Dicke model of 50 + 4 qubits with a direct dipole coupling

Qubits with Pauli matrices X, Y, Z form groups of N = 50 and 4, and Σₛ sums over group s. They couple to an untruncated mode through q = a + a† and yₛ = ΣₛXᵢ/√Nₛ. In units of a's quantum,
H = a†a + 0.75Σ₁Zᵢ + 2Σ₂Zᵢ + 0.5qy₁ + 0.6qy₂ + 0.1y₁y₂.
Enclose the ground energy E over all spin sectors, and ⟨q²⟩.

Bounds and percentage ranges are rounded outwards (lower ends down, upper ends up), and product states' energies are rounded up. Gaps and percentage errors come from the printed numbers.

With |A|² = A†A, a†a = |a − a†|²/4 + q²/4 − 1/2, so the commuting coordinates x = (q, y₁, y₂) have the potential xᵀKx/4, with K = [1, 1, 1.2; 1, 0, 0.2; 1.2, 0.2, 0]. The qubits' splittings are Δ = 1.5, 4. If each group were an oscillator (Holstein–Primakoff), the squared frequencies would be the eigenvalues of diag(1, 1.5, 4)(K + diag(0, 1.5, 4)), so z³ − 19.25z² + 46.75z − 1.68 = 0 and z ≈ 0.0365, 2.81, 16.4. The unrounded roots estimate E as (Σ√z − 6.5)/2 − 45.5 ≈ −45.7916. A product state with ⟨X⟩ = 0, 0, and each mode in its best Gaussian state, gives E ≤ −45.5000. Ritz's method on 2480 permutation-symmetric states about it gives E ≤ −45.7747, a gain of C ≈ 0.275.

From below, subtract |A|²/4 for one operator A on each mode and each qubit, as if the ground state were a Gaussian in x.
For a: A = (a − a†) + 0.612q + 0.501y₁ + 0.265y₂. Its commutator leaves (0.612 − 1)/2 = −0.194.
For a qubit of group 1: A = −icY + 1.234(X − y₁/√50) + (0.604q + 1.126y₁ + 0.015y₂)/√50. Its own X has the weight 1.234 + (1.126 − 1.234)/50 = 1.23184, so c = 1.5/1.23184 ≈ 1.21769 makes the commutator supply 0.75Z. In the sum over the group, Σ(X − y/√N)² = N − y² and its cross terms cancel, so the group costs 50(c² + 1.234²)/4 ≤ 37.5691.
For a qubit of group 2: A = −icY + 2.033(X − y₂/√4) + (0.51q + 0.024y₁ + 2.015y₂)/√4. Its own X has the weight 2.033 + (2.015 − 2.033)/4 = 2.0285, so c = 4/2.0285 ≈ 1.9719, and the cost is 4(c² + 2.033²)/4 ≤ 8.0215.
Let W's rows be the linear forms in x that end each A. What is left of K is
K + diag(0, 1.234², 2.033²) − WᵀW = [0.00054, 0.001044, 0.00111; 0.001044, 0.003303, 0.001985; 0.00111, 0.001985, 0.002414].
That is positive semidefinite, with the nonzero pivots 5.4e-4, 0.0013, 1.1e-4, so E ≥ −0.194 − 37.5691 − 8.0215 = −45.7846.

With more digits, and with parts of W left out:
restriction | lower bound | gap/C | time
no x in the mode's A (adiabatic) | −46.002 | 0.83 | 20 ms
W diagonal | −47.624 | 6.7 | 20 ms
no q in the qubits' A | −46.338 | 2.0 | 20 ms
no y in the mode's A | −45.883 | 0.39 | 20 ms
no restriction | −45.7827 | 0.029 | 20 ms
The oscillator estimate is too low by 3.2% to 6.2% of C.

Re-optimized squares give H + 0.01q² ≥ −45.7508 and H − 0.01q² ≥ −45.8249. Subtracting E ≤ −45.7747 and dividing shows 2.39 ≤ ⟨q²⟩ ≤ 5.02 in the ground state, where a's vacuum has 1.

With one thing changed, and C taken afresh in each row:
change | product state's ⟨X⟩ | its energy | oscillator estimate | E | gap/C
mode–qubit couplings × 0.25 | 0, 0 | −45.5000000 | −45.5120968 | [−45.5120933, −45.5120898] | 2.9e-4
× 0.5 | 0, 0 | −45.500000 | −45.545466 | [−45.545419, −45.545379] | 8.8e-4
× 0.75 | 0, 0 | −45.50000 | −45.61342 | [−45.61307, −45.61274] | 0.0029
× 1.5 | 0.867, 0.937 | −59.828 | unstable | [−60.102, −59.874] | 5.0
× 2 | 0.96, 0.983 | −94.309 | unstable | [−94.499, −94.324] | 12
each N × 4 | 0, 0 | −182.0000 | −182.2916 | [−182.2891, −182.2859] | 0.011
each N × 20 | 0, 0 | −910.00000 | −910.29157 | [−910.29104, −910.29029] | 0.0026